Smearing bounds for a quantum plasma of three species

Point charges Z fill space on a rigid background of charge density −3/(4πr_s³), with Coulomb forces, in Hartree units. We bound the ground-state energy per particle, ε, at r_s = 0.03, 0.4, 0.8 and 10.

Species | Fixed share | Z | Mass | Statistics
A | 0.1 | 1 | 1 | Bose
B | 0.3 | 4 | 2 | Bose
C | 0.6 | 5 | 5 | Fermi, one flavour

Bounds are rounded outwards (lower ones down, upper ones up) unless marked ≈, and each species' trial energy is rounded up. Gaps come from the printed numbers.

Following Lieb and Narnhofer, smear each charge over a radius R, with a share Q(y) of it within yR. By Newton's theorem that lowers the repulsion, and with the self-energies Z²α/R added the electrostatic energy is positive. Here α = (1 + ∫₀¹Q²/y² dy)/2. The background costs ZβR²/(2r_s³) more, with β = ∫₀¹y² dQ. The best R = r_s∛(Zα/β) bounds the potential energy by −cZ^(5/3)/r_s, where c = (3/2)∛(α²β).

(a) The density ∝ (1 + 2y²)(1 − y²)²/y has Q = 2y² − 2y⁶ + y⁸, so Q²/y² = 4y² − 8y⁶ + 4y⁸ + 4y¹⁰ − 4y¹² + y¹⁴. Then 2α = 1 + 4/3 − 8/7 + 4/9 + 4/11 − 4/13 + 1/15 = 79168/45045, and β = 1 − 3/2 + 4/5 = 3/10. So ∛(α/β) = 1.431 and c ≤ 0.9213.

(b) The density ∝ y²(1 + 5y)(1 − y) has Q = (21/16)y⁵ + (35/8)y⁶ − (75/16)y⁷, so Q²/y² = (441/256)y⁸ + (735/64)y⁹ + (875/128)y¹⁰ − (2625/64)y¹¹ + (5625/256)y¹². Then 2α = 1 + 49/256 + 147/128 + 875/1408 − 875/256 + 5625/3328 = 45157/36608, and β = 15/16 + 105/32 − 175/48 = 55/96. So ∛(α/β) = 1.025 and c ≤ 0.9027.

(c) The density ∝ y²(1 + 3y)(1 − y⁶) has Q = (44/79)y⁵ + (110/79)y⁶ − (20/79)y¹¹ − (55/79)y¹², so Q²/y² = (1936/6241)y⁸ + (9680/6241)y⁹ + (12100/6241)y¹⁰ − (1760/6241)y¹⁴ − (9240/6241)y¹⁵ − (12100/6241)y¹⁶ + (400/6241)y²⁰ + (2200/6241)y²¹ + (3025/6241)y²². Then 2α = 1 + 1936/56169 + 968/6241 + 1100/6241 − 352/18723 − 1155/12482 − 12100/106097 + 400/131061 + 100/6241 + 3025/143543 = 362995949/307469106, and β = 220/553 + 165/158 − 220/1027 − 330/553 = 9075/14378. So ∛(α/β) = 0.9779 and c ≤ 0.9055.

The uniform ball has α = β = 3/5 and c = 9/10, the best of these. Here ⟨Z^(5/3)⟩ = 0.1 + 0.3 × 10.079 + 0.6 × 14.620 = 11.896, which one radius for all would raise to ∛(⟨Z²⟩²⟨Z⟩) = ∛(19.9² × 4.3) = 11.941. Ideal Fermi seas bound the kinetic energy by (0.6 × 0.094373)/r_s² ≈ 0.056624/r_s². From above, fermions take the best of a Fermi sea and a polarized determinant of Gaussians on a bcc lattice while bosons take a Bogoliubov state or a bcc crystal of Gaussians. The species are either mixed but independent, or apart in neutral domains, and the table has each one's energy per particle.

r_s | 0.03 | 0.4 | 0.8 | 10
ε ≥, uniform balls of one radius | −295.4 | −26.52 | −13.35 | −1.075
ε ≥, (a) | −302.5 | −27.05 | −13.62 | −1.096
ε ≥, (b) | −295.1 | −26.50 | −13.34 | −1.074
ε ≥, (c) | −296.2 | −26.58 | −13.38 | −1.077
ε ≥, uniform balls with R ∝ ∛Z | −294.0 | −26.42 | −13.30 | −1.071
A mixed | −1.9 (Bogoliubov) | −0.21 (Bogoliubov) | −0.11 (Bogoliubov) | −0.018 (crystal)
B mixed | −69.9 (Bogoliubov) | −10.32 (crystal) | −5.81 (crystal) | −0.554 (crystal)
C mixed | −144.6 (sea) | −24.08 (crystal) | −12.77 (crystal) | −1.121 (crystal)
ε ≤, mixed | −107.9 | −17.56 | −9.41 | −0.840
A apart | −5.2 (Bogoliubov) | −0.65 (Bogoliubov) | −0.35 (Bogoliubov) | −0.042 (crystal)
B apart | −103.1 (Bogoliubov) | −14.19 (crystal) | −8.32 (crystal) | −0.835 (crystal)
C apart | −148.0 (sea) | −26.81 (crystal) | −14.27 (crystal) | −1.262 (crystal)
ε ≤, apart | −120.2 | −20.40 | −11.09 | −1.011
best gap/(0.9⟨Z^(5/3)⟩/r_s) | 49% | 22% | 17% | 5.6%